Is there a complete gap above band 1 of an oblique lattice with plane group p1?

An atom in the infinite continuum has H = −∇² + V with

V = 0.6 sin x + 0.8 sin y + 0.6 sin(x − y).

The coordinates are the phases bᵢ·r of the cell's reciprocal basis, so ∇² = ∂x² + 0.5∂x∂y + 1.25∂y², with energies in units of ħ²b₁²/2m. Reciprocal vectors G = (h, j) have integer entries, and |G|² = h² + 0.5hj + 1.25j². Bound Δ = min E₂(k) − max E₁(k), over the whole Brillouin zone of the primitive cell. Γ is the point k = 0.

Bounds are rounded outwards (lower ones down, upper ones up), and squared distances are rounded up. Percentages and bounds on Δ come from the printed numbers, unless marked “before rounding” or “by slope”.

Term by term V ≥ −(0.6×1 + 0.8×1 + 0.6×1) = −2, and subdividing the cell proves V ≥ v = −1.74. Treated as separate oscillators (uncertified), the wells give Δ ≈ 1.2.

well at (in units of π) | per primitive cell | V | curvatures κ | quanta √(2κ) | lowest level
(1.32, 1.63) | 1 | −1.74 | 0.768, 1.53 | 1.24, 1.75 | −0.25

Symmetry and time reversal leave 1/2 of the zone, a polygon with corners (5/38, −10/19), (−5/38, 10/19), (23/38, −8/19), (15/38, 8/19) and (15/38, −11/19), where |k|² ≤ 35/76. Plane waves up to a cutoff give upper bounds. On the rest H(k) ≥ d(G) = (|G| − |k|max)² − 1.74. If every d exceeds 0.7, subtracting Σ V|G⟩⟨G|V/(d − 0.7) over them (Schur) gives a lower matrix, whose levels below 0.7 are lower bounds at every k. Where a coarse search puts the edges, the two matrices give:

G² up to | waves | least d | E₁ at (1/2, −1/2) | E₂ at (1/2, 0)
4 | 11 | (√4.25 − 0.679)² − 1.74 ≈ 0.2 | ≤ −0.323, no lower bound | ≤ 0.251, no lower bound
7 | 23 | (√8.75 − 0.679)² − 1.74 ≈ 3.5 | [−0.3992, −0.3967] | [0.2241, 0.2262]
17 | 51 | (√18.25 − 0.679)² − 1.74 ≈ 11.2 | [−0.398090, −0.398086] | [0.225165, 0.225166]

With 51 waves, the symmetry points and corners show that Δ ≤ 0.226 + 0.399 = 0.625:

k | levels for V = 0 | E₁ | E₂
Γ | 0, 1 (×2) | [−0.492, −0.491] | [0.619, 0.620]
(1/2, 0) | 1/4 (×2) | [−0.441, −0.440] | [0.225, 0.226]
(0, 1/2) | 5/16 (×2) | [−0.432, −0.431] | [0.384, 0.385]
(1/2, −1/2) | 7/16 (×2) | [−0.399, −0.398] | [0.334, 0.335]
(5/38, −10/19) | 0.33 (×2) | [−0.427, −0.426] | [0.381, 0.382]
(23/38, −8/19) | 0.46 (×3) | [−0.404, −0.403] | [0.323, 0.324]

In between, use that H(k) − |k|² is affine in k. Cut the domain into six cells and freeze the lowest state of each centre. Its energy is at least E₁ and convex in k, so the corners prove E₁ ≤ −0.210:

corners | top Ritz value there
(0, 0), (−5/38, 10/19), (15/38, 8/19) | −0.362, −0.348, −0.277
(5/38, −10/19), (0, 0), (5/19, −1/19) | −0.281, −0.457, −0.430
(5/38, −10/19), (23/38, −8/19), (5/19, −1/19) | −0.314, −0.306, −0.382
(5/38, −10/19), (23/38, −8/19), (15/38, −11/19) | −0.359, −0.315, −0.394
(5/19, −1/19), (0, 0), (15/38, 8/19) | −0.442, −0.431, −0.228
(5/19, −1/19), (23/38, −8/19), (15/38, 8/19) | −0.429, −0.228, −0.210

For E₂, cut the domain afresh, and in each cell add to the lower matrix a large multiple of the projector on the centre's lowest state. That has rank one, so the least eigenvalue μ is still at most E₂. For any point c, μ − |k − c|² is concave in k, so its least value at the corners bounds the whole cell. With rounded entries this gives E₂ ≥ 0.060:

corners | μ there | c | squared distance to c | least difference
(0, 0), (−5/38, 10/19), (15/38, 8/19) | 0.572, 0.354, 0.239 | (0.25, 0.44) | 0.360, 0.139, 0.021 | 0.212
(5/38, −10/19), (0, 0), (5/19, −1/19) | 0.278, 0.618, 0.343 | (0.18, −0.34) | 0.051, 0.147, 0.123 | 0.220
(5/38, −10/19), (23/38, −8/19), (5/19, −1/19) | 0.305, 0.245, 0.357 | (0.4, −0.41) | 0.105, 0.042, 0.154 | 0.200
(5/38, −10/19), (23/38, −8/19), (15/38, −11/19) | 0.354, 0.270, 0.322 | (0.44, −0.46) | 0.111, 0.033, 0.023 | 0.237
(5/19, −1/19), (0, 0), (15/38, 8/19) | 0.358, 0.570, 0.239 | (0.35, 0.27) | 0.152, 0.261, 0.034 | 0.205
(5/19, −1/19), (23/38, −8/19), (15/38, 8/19) | 0.324, 0.270, 0.281 | (0.5, −0.01) | 0.064, 0.201, 0.221 | 0.060

Conversely, E₁ ≥ −0.3980896 at (1/2, −1/2) and E₂ ≤ 0.2251655 at (1/2, 0), so Δ ≤ 0.6232551. The slack is the distance to that, as a share of its size. Now bisect the worst cell repeatedly, each half keeping its parent's bound if that is better. Here the corner values and distances aren't rounded. For comparison, the last column uses only that √(E + 1.74) has slope at most 1 in k, with at least as many cells.

cells | max E₁ ≤ | min E₂ ≥ | Δ ≥ | slack | time | Δ ≥, by slope
3 + 3 | −0.011 | −0.147 | −0.136 | 122% | 13 ms | −2.968
6 + 6 | −0.210 | 0.065 | 0.275 | 56% | 35 ms | −1.785
24 + 24 | −0.351 | 0.219 | 0.570 | 8.5% | 0.2 s | −0.336
100 + 100 | −0.39766 | 0.22516 | 0.62282 | 0.070% | 1.1 s | 0.249
400 + 100 | −0.3980861 | 0.2251649 | 0.6232510 | 0.00066% | 2.2 s | 0.489

So 0.6232510 ≤ Δ ≤ 0.6232551, and the gap is complete. Before rounding, the cutoff's uncertainty in the two levels behind the upper bound makes up 95% of this interval. Discarding the cells whose bounds rule them out puts the maximum within 0.019 of (1/2, −1/2) and the minimum within 0.0018 of (1/2, 0), up to symmetry, so the gap is indirect. The oscillator estimate is about 1.9 times the gap.

The same proof at other depths gives:

V scaled by | max E₁ | min E₂ | Δ
0.25 | [0.299, 0.303] | [0.299, 0.300] | [−0.004, 0.001]
0.5 | [0.092, 0.094] | [0.302, 0.306] | [0.208, 0.214]
0.75 | [−0.144, −0.142] | [0.278, 0.279] | [0.420, 0.423]
1 | [−0.3980896, −0.3980861] | [0.2251649, 0.2251655] | [0.6232510, 0.6232551]